Closed-form bounds for a C₂₁H₁₅ radical with four hexagons in the Hubbard model

The molecule is C₂₁H₁₅, with the SMILES [CH2]c1ccc2c(c1)cc(C=C)c1ccc3ccccc3c12. Its 21 carbons, numbered in that order, have one π orbital each, and the 24 bonds are 1–2–…–7, 8–9–10–11, 12–13–…–21, 2–7, 5–21, 6–8, 9–12, 12–21 and 15–20. The Hamiltonian is H = −t Σ hᵢⱼ + U Σ nᵢ↑nᵢ↓, where hᵢⱼ = Σσ (c†ᵢσ cⱼσ + h.c.) hops along a bond. Here t = 1 and U = 6, so energies are in units of t.

We bracket E₀, the lowest energy of this finite lattice model with 21 π electrons, from the bond graph and its spectrum. Working figures are rounded, while bounds come from interval arithmetic.

Bounds are rounded outwards (lower ones down, upper ones up), and working figures to the nearest. Gaps and percentages come from the printed bounds.

The graph is bipartite, with the 11 atoms 1, 3, 5, 7, 8, 10, 12, 14, 16, 18 and 20 on one sublattice and 10 on the other, so by Lieb's theorem the ground state has spin 1/2. Its adjacency matrix A has one zero eigenvalue, and the others are ±x, where y = x² solves y¹⁰ − 24y⁹ + 241y⁸ − … + 122 = 0. So x = 2.53948, 2.17473, 1.93955, 1.55077, 1.49648, 1.25904, 1.07703, 1, 0.63659 and 0.51474. Dropping the repulsion gives E₀ ≥ −2Σx ≥ −28.377.

At half filling the repulsion equals 3Σ(nᵢ − 1)². Shared equally among each atom's bonds, it leaves 24 dimers, whose lowest states are singlets at w/2 − √(w²/4 + 4), with w the mean of 6/degree over the two ends.

degrees | bonds | w | energy ≥
1 and 2 | 1 | 9/2 | −0.7604
1 and 3 | 1 | 4 | −0.8285
2 and 2 | 5 | 3 | −1.0000
2 and 3 | 11 | 5/2 | −1.1085
3 and 3 | 6 | 2 | −1.2361

These add up to −26.1990. Give each atom all of its repulsion and half of each hop. Its d neighbours act as one orbital with hopping √d/2, so that star's lowest energy is 1.5 − √(2.25 + d). With two of degree 1, 11 of degree 2 and eight of degree 3, E₀ ≥ −2×0.3028 − 11×0.5616 − 8×0.7913 = −13.1136.

Langer and Mattis's bound splits H − 31.5 by spin, into two copies of Tσ + 1.5Σsᵢ(nᵢσ − ½), where Tσ is one spin's hopping and sᵢ = 2nᵢ,−σ − 1 = ±1 is conserved. With s the diagonal matrix of those signs, each is at least −½tr√(A² + 2.25 − 1.5(As + sA)). Changing sign on one sublattice reverses only the last term, so by concavity it can be dropped:
E₀ ≥ 31.5 − tr√(A² + 2.25) ≈ 31.5 − 2(2.9494 + 2.6419 + 2.4519 + 2.1575 + 2.1188 + 1.9584 + 1.8466 + 1.8028 + 1.6295 + 1.5859) − 1.5 = −12.2854, and the certified bound is E₀ ≥ −12.286.

For upper bounds, let the two spins fill the negative levels of −A with opposite staggered potentials ±Δ. At Δ = 2.6, with ω = √(x² + Δ²), each eigenvalue ±x contributes −x²/ω to the hopping energy and Δ/ω to the total staggered moment.

x | eigenvalues | ω | x²/ω | Δ/ω
2.53948 | 2 | 3.6344 | 1.7744 | 0.7154
2.17473 | 2 | 3.3896 | 1.3953 | 0.7671
1.93955 | 2 | 3.2437 | 1.1597 | 0.8016
1.55077 | 2 | 3.0274 | 0.7944 | 0.8588
1.49648 | 2 | 2.9999 | 0.7465 | 0.8667
1.25904 | 2 | 2.8888 | 0.5487 | 0.9000
1.07703 | 2 | 2.8142 | 0.4122 | 0.9239
1.00000 | 2 | 2.7857 | 0.3590 | 0.9333
0.63659 | 2 | 2.6768 | 0.1514 | 0.9713
0.51474 | 2 | 2.6505 | 0.1000 | 0.9809
0.00000 | 1 | 2.6000 | 0.0000 | 1.0000

The hopping energy is −14.8832, and the moment per atom is m = 0.87800. Each atom's double occupancy is (1 − mᵢ²)/4, and uneven moments only lower the total, so this spin-density wave's repulsion is at most 31.5(1 − m²) ≈ 7.2172, and E₀ ≤ −7.666. A self-consistent unrestricted determinant reaches −7.695, with |n↑ − n↓| = 0.95 (1), 0.94 (11), 0.89 (3, 4, 7, 8, 10, 13, 14, 16, 17, 18, 19), 0.85 (21) and 0.84 (2, 5, 6, 9, 12, 15, 20) on the atoms in brackets.

A product of singlets puts the six-electron ground state on the hexagons {2, 3, 4, 5, 6, 7} and {12, 13, 14, 15, 20, 21} (at most −2.6485 each) and the two-electron one on 8–9, 10–11, 16–17 and 18–19 (3 − √13 = −0.6056 each), and leaves one electron on atom 1. The other eight bonds average to zero, so E₀ ≤ −7.719.

With the product of singlets, −12.286 ≤ E₀ ≤ −7.719, a gap of 59% of that state's binding energy from separate atoms. The ground state is also a trial state at any other U′, with energy E₀ + (U′ − 6)D, where D = Σ⟨nᵢ↑nᵢ↓⟩. Langer and Mattis's bound is −20.435 at U′ = 2 and −4.739 at U′ = 19.5, so (−4.739 + 7.719)/13.5 ≤ D ≤ (−7.719 + 20.435)/4. The mean double occupancy D/21 therefore lies between 0.010 and 0.152.